Rotating before bounding: eight Majorana fermions with eight couplings

The γᵢ are Hermitian, with γᵢγⱼ + γⱼγᵢ = 2δᵢⱼ, and act on 16 states, of both fermion parities. A string is a Hermitian product such as iγ₁γ₂, and squares to 1. Enclose the lowest eigenvalue E₀ of
  (a) H = −iγ₁γ₃ + 2iγ₃γ₆ − 2iγ₃γ₈ + γ₁γ₂γ₃γ₄ − γ₂γ₃γ₄γ₆ − γ₂γ₃γ₆γ₇ − 2γ₃γ₅γ₆γ₇ + 2γ₃γ₅γ₇γ₈
  (b) H = −iγ₁γ₃ + iγ₃γ₆ − iγ₃γ₈ − γ₁γ₂γ₃γ₄ + γ₂γ₃γ₄γ₆ − γ₂γ₃γ₆γ₇ − γ₃γ₅γ₆γ₇ − γ₃γ₅γ₇γ₈

Bounds, including intermediate ones, are rounded outwards (lower ones down, upper ones up). Percentages come from the rounded numbers as printed.

(a) A sum Σ aP of mutually anticommuting strings squares to Σ a², so it is at least −√(Σ a²). Splitting the terms into such groups,
  −iγ₁γ₃ − γ₂γ₃γ₆γ₇ − 2γ₃γ₅γ₆γ₇ − 2iγ₃γ₈ ≥ −√(1 + 1 + 4 + 4) = −√10
  γ₁γ₂γ₃γ₄ + 2iγ₃γ₆ + 2γ₃γ₅γ₇γ₈ ≥ −√(1 + 4 + 4) = −3
  −γ₂γ₃γ₄γ₆ ≥ −1
and E₀ ≥ −4 − √10 ≥ −7.1623.

A unitary U = exp(iθG/2) keeps the spectrum but changes this bound, so G and θ can be chosen to improve it. A string P that anticommutes with G becomes U†PU = cP + i·sPG, where c = cos θ and s = sin θ. G = iγ₆γ₈ with c = 0.6, s = −0.8 sends
  2iγ₃γ₆ → (6i/5)γ₃γ₆ + (8i/5)γ₃γ₈, −2iγ₃γ₈ → −(6i/5)γ₃γ₈ + (8i/5)γ₃γ₆, −γ₂γ₃γ₄γ₆ → −0.6γ₂γ₃γ₄γ₆ − 0.8γ₂γ₃γ₄γ₈, −γ₂γ₃γ₆γ₇ → −0.6γ₂γ₃γ₆γ₇ + 0.8γ₂γ₃γ₇γ₈, −2γ₃γ₅γ₆γ₇ → −1.2γ₃γ₅γ₆γ₇ + 1.6γ₃γ₅γ₇γ₈, 2γ₃γ₅γ₇γ₈ → 1.2γ₃γ₅γ₇γ₈ + 1.6γ₃γ₅γ₆γ₇
and gives H′ = −iγ₁γ₃ + (14i/5)γ₃γ₆ + (2i/5)γ₃γ₈ + γ₁γ₂γ₃γ₄ − 0.6γ₂γ₃γ₄γ₆ − 0.8γ₂γ₃γ₄γ₈ − 0.6γ₂γ₃γ₆γ₇ + 0.8γ₂γ₃γ₇γ₈ + 0.4γ₃γ₅γ₆γ₇ + 2.8γ₃γ₅γ₇γ₈.
G = γ₁γ₂γ₄γ₆ with c = 0.96, s = −0.28 sends
  −iγ₁γ₃ → −(24i/25)γ₁γ₃ − 0.28γ₂γ₃γ₄γ₆, (14i/5)γ₃γ₆ → (336i/125)γ₃γ₆ − 0.784γ₁γ₂γ₃γ₄, γ₁γ₂γ₃γ₄ → 0.96γ₁γ₂γ₃γ₄ + (7i/25)γ₃γ₆, −0.6γ₂γ₃γ₄γ₆ → −0.576γ₂γ₃γ₄γ₆ + (21i/125)γ₁γ₃, 0.8γ₂γ₃γ₇γ₈ → 0.768γ₂γ₃γ₇γ₈ + (28i/125)γ₁γ₃γ₄γ₆γ₇γ₈, 0.4γ₃γ₅γ₆γ₇ → 0.384γ₃γ₅γ₆γ₇ − (14i/125)γ₁γ₂γ₃γ₄γ₅γ₇
and gives H″ = −(99i/125)γ₁γ₃ − 0.856γ₂γ₃γ₄γ₆ + (371i/125)γ₃γ₆ + 0.176γ₁γ₂γ₃γ₄ + (2i/5)γ₃γ₈ − 0.8γ₂γ₃γ₄γ₈ − 0.6γ₂γ₃γ₆γ₇ + 0.768γ₂γ₃γ₇γ₈ + (28i/125)γ₁γ₃γ₄γ₆γ₇γ₈ + 0.384γ₃γ₅γ₆γ₇ − (14i/125)γ₁γ₂γ₃γ₄γ₅γ₇ + 2.8γ₃γ₅γ₇γ₈.

Grouping again,
  −(99i/125)γ₁γ₃ + (371i/125)γ₃γ₆ + 0.768γ₂γ₃γ₇γ₈ + 2.8γ₃γ₅γ₇γ₈ ≥ −4.227
  0.176γ₁γ₂γ₃γ₄ − 0.856γ₂γ₃γ₄γ₆ − 0.8γ₂γ₃γ₄γ₈ + (28i/125)γ₁γ₃γ₄γ₆γ₇γ₈ ≥ −1.206
  −(14i/125)γ₁γ₂γ₃γ₄γ₅γ₇ − 0.6γ₂γ₃γ₆γ₇ + 0.384γ₃γ₅γ₆γ₇ + (2i/5)γ₃γ₈ ≥ −0.825
so E₀ ≥ −6.258.

For an upper bound, use the original H and start from the uniform mixture with iγ₂γ₄ = iγ₃γ₆ = iγ₅γ₇ = −1. Apply U in turn for
  G = iγ₁γ₆, c₁ = 12/13, s₁ = −5/13
  G = iγ₂γ₅, c₂ = 24/25, s₂ = 7/25
Only products of the fixed strings have nonzero means in the starting state, so ⟨iγ₁γ₃⟩ = −s₁ = 5/13, ⟨iγ₃γ₆⟩ = −c₁ = −12/13, ⟨iγ₃γ₈⟩ = ⟨γ₃γ₅γ₇γ₈⟩ = 0, ⟨γ₁γ₂γ₃γ₄⟩ = s₁c₂ = −24/65, ⟨γ₂γ₃γ₄γ₆⟩ = ⟨γ₃γ₅γ₆γ₇⟩ = c₁c₂ = 288/325, ⟨γ₂γ₃γ₆γ₇⟩ = c₁s₂ = 84/325. This gives ⟨H⟩ = −5/13 + 2·(−12/13) − 24/65 − 288/325 − 84/325 − 2·(288/325) = −1793/325 ≤ −5.5169.

Hence −6.258 ≤ E₀ ≤ −5.5169, a gap of 13% of the trial energy's depth below the spectrum's mean (at 0). Numerically (uncertified) E₀ ≈ −5.6996, so the lower bound has 75% of the slack.

(b) Grouping the terms,
  −iγ₁γ₃ + γ₂γ₃γ₄γ₆ − γ₂γ₃γ₆γ₇ − iγ₃γ₈ ≥ −√(1 + 1 + 1 + 1) = −2
  −γ₁γ₂γ₃γ₄ + iγ₃γ₆ − γ₃γ₅γ₇γ₈ ≥ −√(1 + 1 + 1) = −√3
  −γ₃γ₅γ₆γ₇ ≥ −1
and E₀ ≥ −3 − √3 ≥ −4.7321.

G = γ₁γ₂γ₄γ₆ with c = 0.6, s = 0.8 sends
  −iγ₁γ₃ → −(3i/5)γ₁γ₃ + 0.8γ₂γ₃γ₄γ₆, iγ₃γ₆ → (3i/5)γ₃γ₆ + 0.8γ₁γ₂γ₃γ₄, −γ₁γ₂γ₃γ₄ → −0.6γ₁γ₂γ₃γ₄ + (4i/5)γ₃γ₆, γ₂γ₃γ₄γ₆ → 0.6γ₂γ₃γ₄γ₆ + (4i/5)γ₁γ₃, −γ₃γ₅γ₆γ₇ → −0.6γ₃γ₅γ₆γ₇ − (4i/5)γ₁γ₂γ₃γ₄γ₅γ₇
and gives H′ = (i/5)γ₁γ₃ + 1.4γ₂γ₃γ₄γ₆ + (7i/5)γ₃γ₆ + 0.2γ₁γ₂γ₃γ₄ − iγ₃γ₈ − γ₂γ₃γ₆γ₇ − 0.6γ₃γ₅γ₆γ₇ − (4i/5)γ₁γ₂γ₃γ₄γ₅γ₇ − γ₃γ₅γ₇γ₈.
G = iγ₆γ₈ with c = 0.96, s = 0.28 sends
  1.4γ₂γ₃γ₄γ₆ → 1.344γ₂γ₃γ₄γ₆ − 0.392γ₂γ₃γ₄γ₈, (7i/5)γ₃γ₆ → (168i/125)γ₃γ₆ − (49i/125)γ₃γ₈, −iγ₃γ₈ → −(24i/25)γ₃γ₈ − (7i/25)γ₃γ₆, −γ₂γ₃γ₆γ₇ → −0.96γ₂γ₃γ₆γ₇ − 0.28γ₂γ₃γ₇γ₈, −0.6γ₃γ₅γ₆γ₇ → −0.576γ₃γ₅γ₆γ₇ − 0.168γ₃γ₅γ₇γ₈, −γ₃γ₅γ₇γ₈ → −0.96γ₃γ₅γ₇γ₈ + 0.28γ₃γ₅γ₆γ₇
and gives H″ = (i/5)γ₁γ₃ + 1.344γ₂γ₃γ₄γ₆ − 0.392γ₂γ₃γ₄γ₈ + (133i/125)γ₃γ₆ − (169i/125)γ₃γ₈ + 0.2γ₁γ₂γ₃γ₄ − 0.96γ₂γ₃γ₆γ₇ − 0.28γ₂γ₃γ₇γ₈ − 0.296γ₃γ₅γ₆γ₇ − 1.128γ₃γ₅γ₇γ₈ − (4i/5)γ₁γ₂γ₃γ₄γ₅γ₇.

Grouping again,
  (i/5)γ₁γ₃ + (133i/125)γ₃γ₆ − 0.28γ₂γ₃γ₇γ₈ − 1.128γ₃γ₅γ₇γ₈ ≥ −1.589
  0.2γ₁γ₂γ₃γ₄ − 0.296γ₃γ₅γ₆γ₇ − 0.392γ₂γ₃γ₄γ₈ ≥ −0.531
  1.344γ₂γ₃γ₄γ₆ − (4i/5)γ₁γ₂γ₃γ₄γ₅γ₇ − 0.96γ₂γ₃γ₆γ₇ − (169i/125)γ₃γ₈ ≥ −2.28
so E₀ ≥ −4.4.

For an upper bound, use the original H and start from the uniform mixture with iγ₂γ₄ = 1, iγ₃γ₆ = iγ₅γ₇ = −1. Apply U in turn for
  G = iγ₁γ₆, c₁ = 4/5, s₁ = −3/5
  G = iγ₆γ₈, c₂ = 4/5, s₂ = −3/5
  G = iγ₂γ₅, c₃ = 24/25, s₃ = 7/25
  G = iγ₁γ₂γ₄γ₅γ₆γ₇, c₄ = 40/41, s₄ = −9/41
Then ⟨iγ₁γ₃⟩ = −s₁c₄ + c₁c₂s₄ = 456/1025, ⟨iγ₃γ₆⟩ = −c₁c₂c₄ − s₁s₄ = −31/41, ⟨iγ₃γ₈⟩ = −c₁s₂ = 12/25, ⟨γ₁γ₂γ₃γ₄⟩ = −s₁c₃c₄ + c₁c₂c₃s₄ = 10944/25625, ⟨γ₂γ₃γ₄γ₆⟩ = −c₁c₂c₃c₄ − s₁c₃s₄ = −744/1025, ⟨γ₂γ₃γ₆γ₇⟩ = c₁c₂s₃c₄ + s₁s₃s₄ = 217/1025, ⟨γ₃γ₅γ₆γ₇⟩ = c₁c₂c₃c₄ + s₁c₃s₄ = 744/1025, ⟨γ₃γ₅γ₇γ₈⟩ = −c₁s₂c₃ = 288/625. This gives ⟨H⟩ = −456/1025 − 31/41 − 12/25 − 10944/25625 − 744/1025 − 217/1025 − 744/1025 − 288/625 ≤ −4.2322.

Hence −4.4 ≤ E₀ ≤ −4.2322, a gap of 4.0% of the trial energy's depth below the spectrum's mean (at 0). Numerically E₀ ≈ −4.3264, so the upper bound has 56% of the slack.